Weighted clusters for the spin-1 bilinear-biquadratic model on a modulated honeycomb lattice, J = (1, 0.5), b = −2

Spins 1 sit on an infinite honeycomb lattice with a periodic pattern of couplings. Its 2D cell has six sites (A1 to A3, B, C1, C2), and B(0,−1) is B shifted by (0,−1) cells. Each cell's nine bonds form two symmetry classes:
class 1, J₁ = 1: A1–B, A2–B(0,−1), A3–B (making three-arm stars)
class 2, J₂ = 0.5: A1–C1, A1–C2(1,0), A2–C1, A2–C2, A3–C1(−1,1), A3–C2 (making a connected net)
H = Σ J [Sᵢ·Sⱼ + b (Sᵢ·Sⱼ)²] counts each bond once, with b = −2 and ħ = 1. Bound the ground-state energy per site, e.

Bounds are rounded outwards (lower ones down, upper ones up). Unless stated otherwise, gaps and percentages come from the printed numbers.

Let c₁, c₂ be the means of ⟨S·S⟩ over each class and q₁, q₂ those of ⟨(S·S)²⟩ over each class. Then e = 0.5 c₁ + 0.5 c₂ − q₁ − q₂. One bond has S·S = −2, −1, 1 at total spin 0, 1, 2, with levels −10, −3, −1 in class 1; −5, −1.5, −0.5 in class 2. Term by term, e ≥ −(1/2) × 10 − 5 = −10.0000.

Any state bounds e from above. These repeat a unit along the given cell vectors, perhaps with commuting or disjoint gates on top, so that interval arithmetic can evaluate them on the infinite lattice.
optimized unit | repeated by | e ≤
six unentangled spins | (1,0) (0,1) | −5 + 10⁻⁶
one 10-site and one 8-site cluster | (1,1) (1,−2) | −5.7737
one 10-site and one 8-site cluster joined by five 3-site gates | (1,0) (1,−3) | −5.9260

For Anderson's cluster bound, spread one cell's total couplings, 3 for c₁, 3 for c₂, −6 for q₁ and −6 for q₂, over the matching terms in a cluster, to make an operator W. Averaged over its symmetry copies, ⟨W⟩ = 6e in the ground state, so e ≥ λ/6 for its lowest eigenvalue λ. The weights can be tuned, and other terms added with weights that cancel over equivalent places, since neither changes that average. These are six of 39 clusters tried with tuned weights, each the best trade-off of bound and simplicity in its size range, except IV, picked as a weaker contrast:
I, A1 with its three neighbours: A1, B, C1, C2(1,0)
II, a class-2 bond with two of its four neighbours and one further site: A1, C1, B, C2(1,0), A3
III, B with two of its three neighbours and four further sites: B, A3, A2(0,1), C2, C1(0,1), C2(0,1), C1(−1,1)
IV, C1 with its three neighbours and three further sites: C1, A1, A2, A3(1,−1), B, B(0,−1), B(1,−1)
V, a class-1 bond with two of its four neighbours and four further sites: A1, B, A3, A2(0,1), C2, C1(0,1), C2(0,1), C1(−1,1)
VI, B with its three neighbours and six further sites: B, A1, A3, A2(0,1), C1, C2, C1(0,1), C2(1,0), C2(0,1), C1(−1,1)

The table has certified lower bounds on e, with the number of free weights in brackets. The gap is from a row's best bound to the best trial state's energy, relative to 3.2593, that state's depth below the infinite-temperature energy −8/3.
cluster | sites | bonds by class | equal weights | tuned weights | added pair terms | added four-site terms | gap | seconds
I | 4 | 1+2 | −6.8237 | none free | none free | none free | 28% | <0.1
II | 5 | 2+2 | −6.9907 | −6.5604 (4) | −6.5604 (6) | −6.5604 (7) | 19% | <0.1
III | 7 | 2+4 | −6.3984 | −6.3984 (2) | −6.3720 (6) | −6.3720 (7) | 14% | 0.2
IV | 7 | 3+3 | −7.0565 | none free | none free | none free | 35% | <0.1
V | 8 | 3+4 | −6.4992 | −6.2958 (4) | −6.1803 (14) | −6.1742 (34) | 7.6% | 2
VI | 10 | 3+6 | −6.2109 | none free | −6.1586 (2) | not run | 7.1% | 12
On VI, tuned weights close none of the gap from −6.2109 and added pair terms 18%. The 5 sites of II beat the 7 of IV by 0.4961.

Number the sites of VI from 1 to 10. Each row's terms share its weight evenly.
for | terms | weight
c₁ | 1–2, 1–3, 1–4 | 3
c₂ | 2–5, 2–8, 3–6, 3–10, 4–7, 4–9 | 3
q₁ | 1–2, 1–3, 1–4 | −6
q₂ | 2–5, 2–8, 3–6, 3–10, 4–7, 4–9 | −6
For total Sᶻ = 2, 3, 4, 5, 6, W's lowest levels are −37.2651, −37.2651, −37.2651, −32.3706, −29.9171, and no other sector goes below the least of them. Interval Cholesky factorization proves W ≥ −37.2652, so e ≥ −6.2109.

That optimum still tells apart operators that the lattice makes equivalent. Added terms equalize the sets (a) and (b) in turn.
set | added terms | mean just before its turn | weight
(a) | S·S on 5–6, 7–8, 9–10 | 0.805 | −2.8
(a) | S·S on 5–8, 6–10, 7–9 | 0.895 | 2.8
(b) | (S·S)² on 5–6, 7–8, 9–10 | 1.060 | −3.3
(b) | (S·S)² on 5–8, 6–10, 7–9 | 1.161 | 3.3
The four earlier weights are now 3, 3, −6, −6. With this rounding, W ≥ −36.9548, so e ≥ −6.1592, a gain of 0.0517. With unrounded weights, the two steps bring 39% and 61% of the gain. The table's −6.1586 comes from a separate certificate, with the weights tuned to seven decimals.

The best lower bound is the table's entry for VI with added pair terms, whose certificate isn't printed. So −6.1586 ≤ e ≤ −5.9260, which is 0.9260 to 1.1586 below the unentangled state's −5. Diagonalizing 12 sites with periods (1,0) (1,−2) gives an uncertified −6.2073, which the lower bound rules out for the infinite lattice.
uncertified mean | optimum of cluster VI | best trial state | difference × coefficient in e
c₁ | −1.1082 | −1.1613 | −0.0266
c₂ | −1.1698 | −1.0500 | 0.0599
q₁ | 2.4961 | 2.5281 | −0.0320
q₂ | 2.5234 | 2.2923 | 0.2311
The last column adds up to 0.2324, which differs from cluster VI's gap of 0.2326 owing to rounding.

Retuning cluster V, without added terms, at other values of b gives these bounds, beside its uncertified means:
b | e ≥ | c₁ | c₂ | q₁ | q₂
−3.5 | −10.1655 | −1.07 | −1.14 | 2.55 | 2.62
−3 | −8.8721 | −1.08 | −1.16 | 2.55 | 2.62
−2.5 | −7.5817 | −1.10 | −1.18 | 2.54 | 2.61
−1.5 | −5.0168 | −1.16 | −1.23 | 2.51 | 2.58
−1 | −3.7491 | −1.20 | −1.26 | 2.48 | 2.56
0 | −1.2954 | −1.27 | −1.32 | 2.30 | 2.38
Used as a trial state at another b, the original ground state has energy e + (0.5 q₁ + 0.5 q₂)(b + 2), which can't be below that row's bound. Since e ≤ −5.9260, b = 0 gives 0.5 q₁ + 0.5 q₂ ≥ (−1.2954 + 5.9260)/2 ≥ 2.315 and b = −3.5 gives 0.5 q₁ + 0.5 q₂ ≤ (−10.1655 + 5.9260)/(−1.5) ≤ 2.827.